Chiral 3-state clock chain, with J₁, J₂, J₃ and D₂

An infinite chain has angles φ that are multiples of 120°. The energy is the sum over i of w = J₁·2cos(φᵢ − φᵢ₋₁) + J₂·2cos(φᵢ − φᵢ₋₂) + J₃·2cos(φᵢ − φᵢ₋₃) + D₂·2cos(φᵢ − φᵢ₋₂ − 120°). Bound the least energy per site, E₀, over all sequences, for (J₁, J₂, J₃, D₂) = (2, 1, 1, 2), (1, 1, 1, −2) and (2, −2, −1, 1).

Only the turns φᵢ − φᵢ₋₁ matter. Write each as a digit, in units of 120°. A sequence is a walk v → v′ on 9 states, the last two symbols, and w(x) is the cost of appending x. For any function u, u(v′) − u(v) telescopes, so E₀ ≥ min [w + u(v′) − u(v)] over all steps. Any cycle's mean cost is an upper bound, and the best u reaches the minimum mean cycle.

For (2, 1, 1, 2), no step is cheaper than appending 2 to 00, so E₀ ≥ −2 − 1 − 1 − 2 = −6. Howard's policy iteration chooses one step p from each state, at first the cheapest. It keeps the best cycle, reroutes the states that miss it, and solves u(v) = w − (cycle mean) + u(v′) along p. The next round takes the steps of least w + u(v′). The table gives each round's p, after rerouting, and its u.

v | w(0) | w(1) | w(2) | p₁ | u₁ | p₂ | u₂ | p₃ | u₃
00 | 6 | 0 | −6 | 2 | −3 | 1 | 2 | 2 | 0
01 | 6 | −6 | 0 | 1 | 0 | 1 | −2 | 1 | −2
02 | 0 | 0 | 0 | 0 | 0 | 1 | 2 | 1 | 2
10 | 3 | 0 | −3 | 2 | 0 | 2 | 3 | 1 | 2
11 | 6 | −3 | −3 | 2 | 3 | 2 | 0 | 2 | 0
12 | 3 | −3 | 0 | 0 | 3 | 1 | −1 | 1 | −1
20 | 3 | 3 | −6 | 2 | −3 | 2 | 0 | 2 | 0
21 | 9 | −6 | −3 | 1 | 0 | 1 | −2 | 1 | −2
22 | 0 | −3 | 3 | 0 | 0 | 1 | −1 | 1 | −1

Gaps are relative to the full range of the energy per site, from the minimum to the maximum mean cycle, 10.
Round 1: repeating (02) gives E₀ ≤ −3. The worst step, 12 → 21, gives E₀ ≥ −3 − 3 = −6, a gap of 30%.
Round 2: repeating (211) gives E₀ ≤ −4. The worst step, 00 → 02, gives E₀ ≥ −6 + 2 − 2 = −6, a gap of 20%.
Round 3: repeating (211) gives E₀ ≤ −4. Take u = u₃. Then no excess Δ = w + u(v′) − u(v) + 4 is negative:

v | u | Δ(0) | Δ(1) | Δ(2)
00 | 0 | 10 | 2 | 0
01 | −2 | 14 | 0 | 5
02 | 2 | 2 | 0 | 1
10 | 2 | 5 | 0 | 1
11 | 0 | 12 | 1 | 0
12 | −1 | 8 | 0 | 4
20 | 0 | 7 | 5 | 0
21 | −2 | 17 | 0 | 2
22 | −1 | 5 | 0 | 7

Δ vanishes along 12 → 21 → 11 → 12, which repeats (112), so E₀ = J₂ − J₁ − J₃ − D₂ = −4. No other cycle ties. A cheapest fault, …(112) 1112 (112)…, pays 1 on 11 → 11. Now vary D₂ alone. As E₀ is concave, certificates at the crossings and limits (not shown) prove the whole table.

a ground state | E₀ | range
(2) | 2D₂ − 1 | D₂ ≤ −1
(011) | D₂ − 2 | −1 ≤ D₂ ≤ −2/5
(1122) | (−10 − D₂)/4 | −2/5 ≤ D₂ ≤ 2/3
(112) | −2 − D₂ | D₂ ≥ 2/3

For (1, 1, 1, −2), no step is cheaper than appending 1 to 00, so E₀ ≥ −1 − 1 − 1 − 4 = −7.

v | w(0) | w(1) | w(2) | p₁ | u₁ | p₂ | u₂
00 | 8 | −7 | −1 | 1 | −3/2 | 1 | −3/2
01 | −4 | −1 | 5 | 0 | 0 | 0 | 0
02 | 2 | 5 | −7 | 0 | 9 | 2 | 15/2
10 | 5 | −7 | 2 | 1 | −3/2 | 1 | −3/2
11 | −4 | 2 | 2 | 0 | 0 | 0 | 0
12 | 5 | 2 | −7 | 2 | 15/2 | 2 | 15/2
20 | 5 | −4 | −1 | 1 | 3/2 | 1 | 3/2
21 | −1 | −1 | 2 | 0 | 3 | 0 | 3
22 | 2 | 2 | −4 | 0 | 9 | 0 | 9

Gaps are relative to the full range, 27/2.
Round 1: repeating (01) gives E₀ ≤ −11/2. The worst step, 02 → 22, gives E₀ ≥ −7 + 9 − 9 = −7, a gap of 11%.
Round 2: repeating (01) gives E₀ ≤ −11/2. Take u = u₂. Then no excess Δ = w + u(v′) − u(v) + 11/2 is negative:

v | u | Δ(0) | Δ(1) | Δ(2)
00 | −3/2 | 27/2 | 0 | 27/2
01 | 0 | 0 | 9/2 | 18
02 | 15/2 | 3/2 | 6 | 0
10 | −3/2 | 21/2 | 0 | 33/2
11 | 0 | 0 | 15/2 | 15
12 | 15/2 | 9/2 | 3 | 0
20 | 3/2 | 15/2 | 0 | 21/2
21 | 3 | 0 | 3/2 | 12
22 | 9 | 0 | 3/2 | 3/2

Δ vanishes along 01 → 10 → 01, which repeats (01), so E₀ = (J₁ − 2J₂ − 2J₃ + 4D₂)/2 = −11/2. No other cycle ties. A cheapest fault, …(01) 101 (01)…, pays 9/2 on 01 → 11. Now vary D₂ alone.

a ground state | E₀ | range
(01) | (4D₂ − 3)/2 | D₂ ≤ −1/2
(011) | D₂ − 2 | −1/2 ≤ D₂ ≤ 0
(022) | −2 | 0 ≤ D₂ ≤ 1/2
(02) | (−3 − 2D₂)/2 | D₂ ≥ 1/2

For (2, −2, −1, 1), no step is cheaper than appending 2 to 01, so E₀ ≥ −2 − 4 − 2 − 1 = −9.

v | w(0) | w(1) | w(2) | p₁ | u₁ | p₂ | u₂
00 | −3 | 3 | 0 | 2 | 3 | 2 | 3
01 | 9 | 0 | −9 | 2 | −3 | 2 | −3
02 | 6 | −9 | 3 | 1 | −3 | 1 | −3
10 | 0 | 3 | −3 | 2 | 0 | 2 | 0
11 | 9 | −3 | −6 | 2 | 0 | 2 | 0
12 | 3 | −6 | 3 | 1 | 0 | 1 | 0
20 | 0 | 0 | 0 | 0 | 9 | 1 | 3
21 | 6 | 0 | −6 | 2 | 0 | 2 | 0
22 | 6 | −6 | 0 | 1 | 0 | 1 | 0

Gaps are relative to the full range, 12.
Round 1: repeating (12) gives E₀ ≤ −6. A worst step, 20 → 01, gives E₀ ≥ −3 − 9 = −12, a gap of 50%.
Round 2: repeating (12) gives E₀ ≤ −6. Take u = u₂. Then no excess Δ = w + u(v′) − u(v) + 6 is negative:

v | u | Δ(0) | Δ(1) | Δ(2)
00 | 3 | 3 | 3 | 0
01 | −3 | 18 | 9 | 0
02 | −3 | 18 | 0 | 12
10 | 0 | 9 | 6 | 0
11 | 0 | 15 | 3 | 0
12 | 0 | 12 | 0 | 9
20 | 3 | 6 | 0 | 0
21 | 0 | 12 | 6 | 0
22 | 0 | 15 | 0 | 6

Δ vanishes along 12 → 21 → 12, which repeats (12), so E₀ = 2J₂ − J₁ − J₃ − D₂ = −6. No other cycle ties. A cheapest fault, …(12) 112 (12)…, pays 6 on 21 → 11. Now vary J₂ alone.

a ground state | E₀ | range
(12) | 2J₂ − 2 | J₂ ≤ −1
(1) | −5 − J₂ | J₂ ≥ −1